A ladder of bounds on the lowest ¹A₁g, ³Eu and ¹Eu levels of two electrons on four charges 5/4 (square, R = 1.5 bohr)

Two electrons move in the continuum around fixed point charges: X(1), X(2), X(3) and X(4) go round a square of side R, where R = 1.5. In atomic units Ĥ = h₁ + h₂ + 1/r₁₂, with h = −∇²/2 − (5/4)/r_X(1) − (5/4)/r_X(2) − (5/4)/r_X(3) − (5/4)/r_X(4). Energies omit the Coulomb energy among the centres, 4·(25/16)/1.5 + 2·(25/16)/2.121 ≈ 5.640. The point group is D4h, with X(1) at (1.06, 0, 0), X(2) at (0, 1.06, 0), X(3) at (−1.06, 0, 0) and X(4) at (0, −1.06, 0). In each of the sectors ¹A₁g (totally symmetric), ³Eu (transforming like x) and ¹Eu, the levels are E₀ ≤ E₁ ≤ …, with each multiplet counted once. Enclose E₀.

Bounds are rounded outwards (lower ones and ρ down, upper ones up). Percentage gaps come from the printed numbers.

The simplest bound unites the centres. With the hydrogen-like g_A = −∇²/2 − 5/r_A, h = (1/4)g_X(1) + (1/4)g_X(2) + (1/4)g_X(3) + (1/4)g_X(4), so dropping the repulsion and filling each g's shells gives at least −25 for singlets (1s²) and −15.625 for triplets (1s 2s). The states of h below −0.59 are counted by the eigenvalues above 1 of its Birman–Schwinger kernel. Expanding that in 1540 Sturmians, with a bound on the rest, shows that eigenvalue number 30 is at most 0.963, so there are only 29: 5×a₁g + 5×eu + 4×a₂u + 2×b₁g + 2×b₂g + 2×eg + b₂u + b₁u. Gaussian orbitals |i⟩ approximate those, and 2×a₁g + b₁g + 2×eu + b₂g + eg more allow for correlation. Bounds on their residuals prove h ≥ Σ eᵢ|i⟩⟨i| − 0.59(1 − P), where P projects on all 39. These are the main ones used below, with their radius about the centre of charge and their e:

orbital | √⟨r²⟩ | e
1a₁g | 1.17 | −3.509
1eu | 1.49 | −2.598
1b₁g | 1.84 | −1.756
2a₁g | 2.5 | −1.547
3a₁g | 2.5 | −1.246
2eu | 3.2 | −1.183
3eu | 3.5 | −0.834

¹A₁g has 7·8/2 (a₁g⊗a₁g) + 7·8/2 (eu⊗eu) + 4·5/2 (a₂u⊗a₂u) + 3·4/2 (b₁g⊗b₁g) + 3·4/2 (b₂g⊗b₂g) + 3·4/2 (eg⊗eg) + 1·2/2 (b₂u⊗b₂u) + 1·2/2 (b₁u⊗b₁u) = 86 configurations. ³Eu has 7·7 (a₁g⊗eu) + 7·3 (eu⊗b₁g) + 7·3 (eu⊗b₂g) + 4·3 (a₂u⊗eg) + 3·1 (eg⊗b₂u) + 3·1 (eg⊗b₁u) = 109 configurations. ¹Eu has 7·7 (a₁g⊗eu) + 7·3 (eu⊗b₁g) + 7·3 (eu⊗b₂g) + 4·3 (a₂u⊗eg) + 3·1 (eg⊗b₂u) + 3·1 (eg⊗b₁u) = 109 configurations. Without repulsion a configuration has its bare energy, the sum of its e. A state with an electron outside P is only known to lie above −3.509 − 0.59 = −4.099, a ceiling on every bound from these orbitals. Bazley's projection restores part of the repulsion: by Cauchy–Schwarz, 1/r₁₂ is at least the operator that is (Q r₁₂ Q)⁻¹ on a set Q of configurations and 0 elsewhere, so that replacement lowers every level.

Alone in Q, a configuration is lifted by 1/⟨r₁₂⟩, which is less than its true ⟨1/r₁₂⟩, while the others stay at their bare energies. The lowest few are:

sector | configuration | bare | ⟨r₁₂⟩ | bare + 1/⟨r₁₂⟩ | ⟨1/r₁₂⟩
¹A₁g | (1a₁g)² | −3.509 − 3.509 = −7.018 | 1.515 | −6.36 | 0.847
¹A₁g | (1eu)² | −2.598 − 2.598 = −5.196 | 1.873 | −4.66 | 0.783
¹A₁g | 1a₁g 2a₁g | −3.509 − 1.547 = −5.056 | 2.544 | −4.66 | 0.553
¹A₁g | 1a₁g 3a₁g | −3.509 − 1.246 = −4.755 | 2.609 | −4.37 | 0.475
³Eu | 1a₁g 1eu | −3.509 − 2.598 = −6.107 | 2.042 | −5.62 | 0.555
³Eu | 1a₁g 2eu | −3.509 − 1.183 = −4.692 | 3.241 | −4.38 | 0.365
³Eu | 1eu 1b₁g | −2.598 − 1.756 = −4.354 | 2.447 | −3.95 | 0.475
³Eu | 1a₁g 3eu | −3.509 − 0.834 = −4.343 | 3.464 | −4.05 | 0.341
¹Eu | 1a₁g 1eu | −3.509 − 2.598 = −6.107 | 1.440 | −5.41 | 0.912
¹Eu | 1a₁g 2eu | −3.509 − 1.183 = −4.692 | 3.223 | −4.38 | 0.407
¹Eu | 1eu 1b₁g | −2.598 − 1.756 = −4.354 | 1.899 | −3.83 | 0.745
¹Eu | 1a₁g 3eu | −3.509 − 0.834 = −4.343 | 3.460 | −4.05 | 0.349

With Q made of all configurations of the lowest orbitals (21 s in all), each sector's first two levels are bounded as follows:

orbitals | size of Q in ¹A₁g | E₀ ≥ | E₁ ≥ | size of Q in ³Eu | E₀ ≥ | E₁ ≥ | size of Q in ¹Eu | E₀ ≥ | E₁ ≥
1 | 1 | −6.358 | −5.196 | 0 | −6.107 | −4.692 | 0 | −6.107 | −4.692
3 | 2 | −6.328 | −5.056 | 1 | −5.618 | −4.692 | 1 | −5.413 | −4.692
4 | 3 | −6.325 | −5.056 | 1 | −5.618 | −4.692 | 1 | −5.413 | −4.692
5 | 4 | −6.323 | −5.056 | 2 | −5.613 | −4.692 | 2 | −5.395 | −4.692
7 | 7 | −6.306 | −4.755 | 4 | −5.601 | −4.692 | 4 | −5.389 | −4.692
12 | 13 | −6.302 | −4.639 | 11 | −5.595 | −4.376 | 11 | −5.370 | −4.364
17 | 24 | −6.296 | −4.628 | 23 | −5.592 | −4.374 | 23 | −5.368 | −4.361
29 | 51 | −6.294 | −4.624 | 57 | −5.590 | −4.367 | 57 | −5.361 | −4.353
33 | 66 | −6.280 | −4.607 | 78 | −5.584 | −4.365 | 78 | −5.355 | −4.352
39 | 86 | −6.272 | −4.593 | 109 | −5.576 | −4.354 | 109 | −5.325 | −4.336

For a normalized ψ of K symmetrized correlated Gaussians, λ = ⟨Ĥ⟩ is an upper bound and r = (Ĥ − λ)ψ is the residual. If λ < ρ ≤ E₁, then (Ĥ − E₀)(Ĥ − ρ) ≥ 0, which gives Temple's E₀ ≥ λ − ‖r‖²/(ρ − λ). Even with half its kinetic energy, h is certified to stay above −4.4. So with T the electrons' kinetic energy and any s > 0, Ĥ + c ≥ (T + s)/2 for c = 8.8 + s/2. Dividing the product by Ĥ + c discounts the residual's short wavelengths, and gives the weighted bound E₀ ≥ λ − μ(ρ + c)/(ρ − λ) for a certified μ ≥ 2⟨r|(T + s)⁻¹|r⟩. Both norms are rounded up far enough to cover the rounding of λ.

¹A₁g has ρ = −4.593, s = 2 and c = 9.8:

K | λ | ‖r‖² | μ | Temple's bound | weighted bound | seconds
2 | −6.211 | 1.74 | 0.0759 | −7.29 | −6.456 | 0.2
4 | −6.2314 | 1.22 | 0.0298 | −6.977 | −6.3262 | 0.5
8 | −6.2427 | 0.808 | 0.00745 | −6.733 | −6.2663 | 1.1
16 | −6.24527 | 0.346 | 0.00121 | −6.455 | −6.24909 | 2.1
32 | −6.245662 | 0.149 | 0.000145 | −6.3359 | −6.246119 | 6.0
64 | −6.2457107 | 0.0457 | 1.15×10⁻⁵ | −6.2734 | −6.2457470 | 20
128 | −6.24571435 | 0.0211 | 1.28×10⁻⁶ | −6.2585 | −6.24571839 | 77

In the last row ρ − λ = 1.65271435, so the weighted bound subtracts 1.28×10⁻⁶·5.207/1.65271435 ≤ 0.00000404.

³Eu has ρ = −4.354, s = 2 and c = 9.8:

K | λ | ‖r‖² | μ | Temple's bound | weighted bound | seconds
2 | −5.490 | 2.15 | 0.145 | −7.39 | −6.186 | 0.1
4 | −5.546 | 1.48 | 0.0444 | −6.79 | −5.749 | 0.2
8 | −5.5607 | 0.914 | 0.0173 | −6.319 | −5.6388 | 0.5
16 | −5.5670 | 0.487 | 0.00417 | −5.969 | −5.5858 | 1.3
32 | −5.56862 | 0.254 | 0.000549 | −5.778 | −5.57109 | 3.0
64 | −5.568825 | 0.0977 | 6.72×10⁻⁵ | −5.6493 | −5.569127 | 10
128 | −5.5688460 | 0.0355 | 8.14×10⁻⁶ | −5.5981 | −5.5688825 | 39

In the last row ρ − λ = 1.2148460, so the weighted bound subtracts 8.14×10⁻⁶·5.446/1.2148460 ≤ 0.0000365.

¹Eu has ρ = −4.336, s = 2 and c = 9.8:

K | λ | ‖r‖² | μ | Temple's bound | weighted bound | seconds
2 | −5.187 | 2.17 | 0.183 | −7.74 | −6.362 | 0.09
4 | −5.253 | 1.62 | 0.0718 | −7.02 | −5.681 | 0.2
8 | −5.277 | 1.23 | 0.0266 | −6.59 | −5.432 | 0.5
16 | −5.2865 | 0.606 | 0.00637 | −5.925 | −5.3232 | 1.2
32 | −5.28912 | 0.262 | 0.000961 | −5.565 | −5.29463 | 2.9
64 | −5.289460 | 0.118 | 0.000115 | −5.414 | −5.290120 | 10
128 | −5.2894982 | 0.0494 | 1.51×10⁻⁵ | −5.3414 | −5.2895848 | 37

In the last row ρ − λ = 0.9534982, so the weighted bound subtracts 1.51×10⁻⁵·5.464/0.9534982 ≤ 0.0000866.

Here are the lower bounds together. In brackets is each one's gap to the best upper bound, relative to the ionization energy (the ion's ground energy, from a separate trial function, less this level's upper bound: −3.508 + 6.245 = 2.737 for ¹A₁g, −3.508 + 5.568 = 2.060 for ³Eu, −3.508 + 5.289 = 1.781 for ¹Eu).

method | ¹A₁g | ³Eu | ¹Eu
united centres | −25 (685%) | −15.625 (488%) | −25 (1107%)
bare | −7.018 (28%) | −6.107 (26%) | −6.107 (46%)
Bazley, one configuration | −6.358 (4.1%) | −5.618 (2.4%) | −5.413 (6.9%)
Bazley, 39 orbitals | −6.272 (0.96%) | −5.576 (0.35%) | −5.325 (2.0%)
Temple | −6.2585 (0.47%) | −5.5981 (1.4%) | −5.3414 (2.9%)
weighted | −6.24571839 (0.00015%) | −5.5688825 (0.0018%) | −5.2895848 (0.0049%)
E₀ ∈ | [−6.24571839, −6.24571435] | [−5.5688825, −5.5688460] | [−5.2895848, −5.2894982]

³Eu − ¹A₁g is in [0.67683185, 0.67687239], and the first row whose bound on ³Eu proves that order is "bare". ¹Eu − ¹A₁g is in [0.95612955, 0.95622019], and the first row whose bound on ¹Eu proves that order is "bare". Adding at least 5.639 for the centres puts ¹A₁g above −0.607, at least 0.955 above separated centres with one 1s electron on a charge 5/4 and one 1s electron on another charge 5/4 (−25/32 − 25/32 = −1.5625). Adding at least 5.639 for the centres puts ³Eu above 0.070, at least 1.632 above separated centres with one 1s electron on a charge 5/4 and one 1s electron on another charge 5/4. The lowest triplet is ³Eu, as the same methods give ³A₂u ≥ −4.920, ³B₁g ≥ −4.740, ³A₂g ≥ −4.649 and at least −4.646 in every other sector. The last trial functions have these means, which are not bounds (Σ runs over the electrons, and equivalent centres are averaged):

state | kinetic energy | r₁₂ | 1/r₁₂ | Σ1/r_X(1)
¹A₁g | 1.901 | 1.74 | 0.705 | 1.770
³Eu | 2.485 | 2.17 | 0.520 | 1.715
¹Eu | 2.317 | 1.73 | 0.731 | 1.668